Ground-state phase diagram of the Ising model on the flattened diamond lattice

The infinite flattened diamond lattice has sites (0,0,0), (1,1,1), repeated with periods (0,0,4), (2,0,2) and (0,2,2), with metric R² = 7x² + 7y² + z². Each site has a spin σ = ±1, and H = Σ J σᵢσⱼ − Σ h σᵢ, counting each pair once, with couplings labelled by symmetry class.

class | R² | example | pairs per site
1 | 15 | (0,0,0) to (1,1,1) | 2
2 | 16 | (0,0,0) to (0,0,4) | 1
3 | 23 | (0,0,0) to (−1,1,3) | 2

Bound the ground-state energy per site, E₀, for all real J₁, J₂, J₃ and h.

With spatial averages M = ⟨σ⟩ and C = ⟨σᵢσⱼ⟩, the energy per site is E = −hM + 2J₁C₁ + J₂C₂ + 2J₃C₃. An inequality that holds in every state of a small cluster can be averaged over all the cluster's symmetry images. That makes it a linear constraint on these moments in any configuration, periodic or not. Below, a, b, c, … are the values on a cluster's sites, in order, and brackets give the classes of their pairs. A star marks the image under reversal of all spins.

On the pair a (0,0,0), b (−1,1,3) [in class 3], L₁ = ⟨(1−a)(1−b)⟩ = 1 − 2M + C₃ ≥ 0.
On (0,0,0), (0,0,4) [in class 2], L₂ = ⟨(1−a)(1−b)⟩ = 1 − 2M + C₂ ≥ 0.
On (0,0,0), (1,1,1) [in class 1], L₃ = ⟨(1−a)(1−b)⟩ = 1 − 2M + C₁ ≥ 0.
On the triangle a (0,0,0), b (1,1,1), c (0,0,4) [ab in class 1; ac in 2; bc in 3], ⟨(b+c−a)²⟩ = 3 − 2C₁ − 2C₂ + 2C₃ ≥ 1, as the sum is odd, so L₄ = 1 − C₁ − C₂ + C₃ ≥ 0.
On the sites of L₄, (a−b+c)² ≥ 1 gives L₅ = 1 − C₁ + C₂ − C₃ ≥ 0.
On the sites of L₄, (a+b−c)² ≥ 1 gives L₆ = 1 + C₁ − C₂ − C₃ ≥ 0.
On the sites of L₄, (a+b+c)² ≥ 1 gives L₇ = 1 + C₁ + C₂ + C₃ ≥ 0.
On the tetrahedron a (2,0,2), b (1,1,1), c (0,0,0), d (1,−1,−1) [ab, bc, cd in 1; da in 3], one of a = b, b = c, c = d, d ≠ a must fail. Their failure rates obey 3(1 − C₁)/2 + (1 + C₃)/2 ≥ 1, or L₈ = 2 − 3C₁ + C₃ ≥ 0.
On the tetrahedron a (2,0,2), b (1,−1,−1), c (0,0,0), d (1,1,1) [bc, cd, da in 1; ab in 3], one of a = b, b ≠ c, c ≠ d, d ≠ a must fail. Their failure rates obey (1 − C₃)/2 + 3(1 + C₁)/2 ≥ 1, or L₉ = 2 + 3C₁ − C₃ ≥ 0.
On a (2,0,−2), b (1,−1,−1), c (0,0,0), d (1,1,1), e (2,0,2), f (1,−1,3), g (0,0,4), add these lines, whose means follow the arrows:
  −3(a + g) − 4(c + d + e) − 5(b + f) → −28M
  3(ab + fg) + 2(bc + cd + de + ef) → 14C₁
  4(ae + bf + cg) → 12C₂
  5(be + cf) + 3(ad + dg) → 16C₃
  bd + df − (ac + eg) → 0, in a further class 4, with R² = 32
Over 2⁷ states the least sum is −18, so L₁₀ = 9 − 14M + 7C₁ + 6C₂ + 8C₃ ≥ 0.

These and their starred images enclose a polytope with 14 vertices, listed here up to reversal. As E is linear, its least value at a vertex bounds E₀ from below.

vertex | k with Lₖ = 0 | M | C₁ | C₂ | C₃ | E
I | 1, 2, 3, 4, 5, 6, 8 | 1 | 1 | 1 | 1 | 2J₁ + J₂ + 2J₃ − h
II | 1, 1*, 3, 3*, 4, 6, 7, 9, 10, 10* | 0 | −1 | 1 | −1 | J₂ − 2J₁ − 2J₃
III | 2, 2*, 5, 7, 8 | 0 | 1/2 | −1 | −1/2 | J₁ − J₂ − J₃
IV | 2, 2*, 5, 7, 9 | 0 | −1/2 | −1 | 1/2 | J₃ − J₁ − J₂
V | 2, 3, 5, 6, 9 | 1/3 | −1/3 | −1/3 | 1 | (6J₃ − 2J₁ − J₂ − h)/3
VI | 1, 1*, 4, 7, 8 | 0 | 1/3 | −1/3 | −1 | (2J₁ − J₂ − 6J₃)/3
VII | 2, 3, 7, 9, 10 | 1/5 | −3/5 | −3/5 | 1/5 | (2J₃ − 6J₁ − 3J₂ − h)/5
VIII | 1, 2, 3, 10 | 3/7 | −1/7 | −1/7 | −1/7 | (−2J₁ − J₂ − 2J₃ − 3h)/7
IX | 1, 2, 7, 8, 10 | 1/7 | 3/7 | −5/7 | −5/7 | (6J₁ − 5J₂ − 10J₃ − h)/7

Periodic structures realize these:
I: σ = +1 everywhere.
II: σ = −1 only where x ≡ 0 mod 2 (2-site cell).
III: σ = −1 only where x + y − z ≡ 0, 1 mod 8 (4-site cell).
IV: σ = −1 only where x + y − z ≡ 0, 5 mod 8 (4-site cell).
V: σ = −1 only where z ≡ 0 mod 3 (6-site cell).
VI: σ = −1 only where z ≡ 0, 1, 2 mod 6 (6-site cell).
VII: σ = −1 only where z ≡ 0, 2 mod 5 (10-site cell).
VIII: σ = −1 only where z ≡ 0, 2 mod 7 (14-site cell).
IX: σ = −1 only where z ≡ 0, 1, 2 mod 7 (14-site cell).

As all 14 are realized, the bound is always exact. A realized vertex is a ground state wherever no adjacent vertex (in brackets) is lower, for example:
VII: 8J₂ + h ≥ 4J₁ + 12J₃ (II), J₁ + 3J₃ + h ≥ 2J₂ (IV), 4J₁ + 2J₂ + 12J₃ ≥ h (V), 4J₁ + 2J₂ ≥ 3J₃ + h (VIII), 36J₁ + h ≥ 2J₂ + 32J₃ (IX).
VIII: 4J₁ + 2J₂ + 4J₃ ≥ h (I), 8J₂ + 3h ≥ 12J₁ + 12J₃ (II), 3J₃ + h ≥ 4J₁ + 2J₂ (VII), 4J₁ + h ≥ 2J₂ + 4J₃ (IX).
IX: 4J₁ + 6J₂ + 12J₃ ≥ 3h (I), 12J₂ + h ≥ 20J₁ + 4J₃ (II), J₁ + 3J₃ + h ≥ 2J₂ (III), 8J₂ + 3h ≥ 4J₁ + 12J₃ (VI), 2J₂ + 32J₃ ≥ 36J₁ + h (VII), 2J₂ + 4J₃ ≥ 4J₁ + h (VIII).

The last table starts from the box in which each moment has its own range, and admits the Lₖ by cluster size. It counts the region's vertices and those that a structure realizes. The searches whose results were kept took 0.09 s, with candidate clusters and inequalities already listed.

inequalities | vertices | realized | relative volume
none | 16 | 2 | 10.1
up to 2 sites | 9 | 3 | 2.54
up to 3 sites | 7 | 3 | 1.13
up to 4 sites | 14 | 12 | 1.01
up to 7 sites | 14 | 14 | 1.00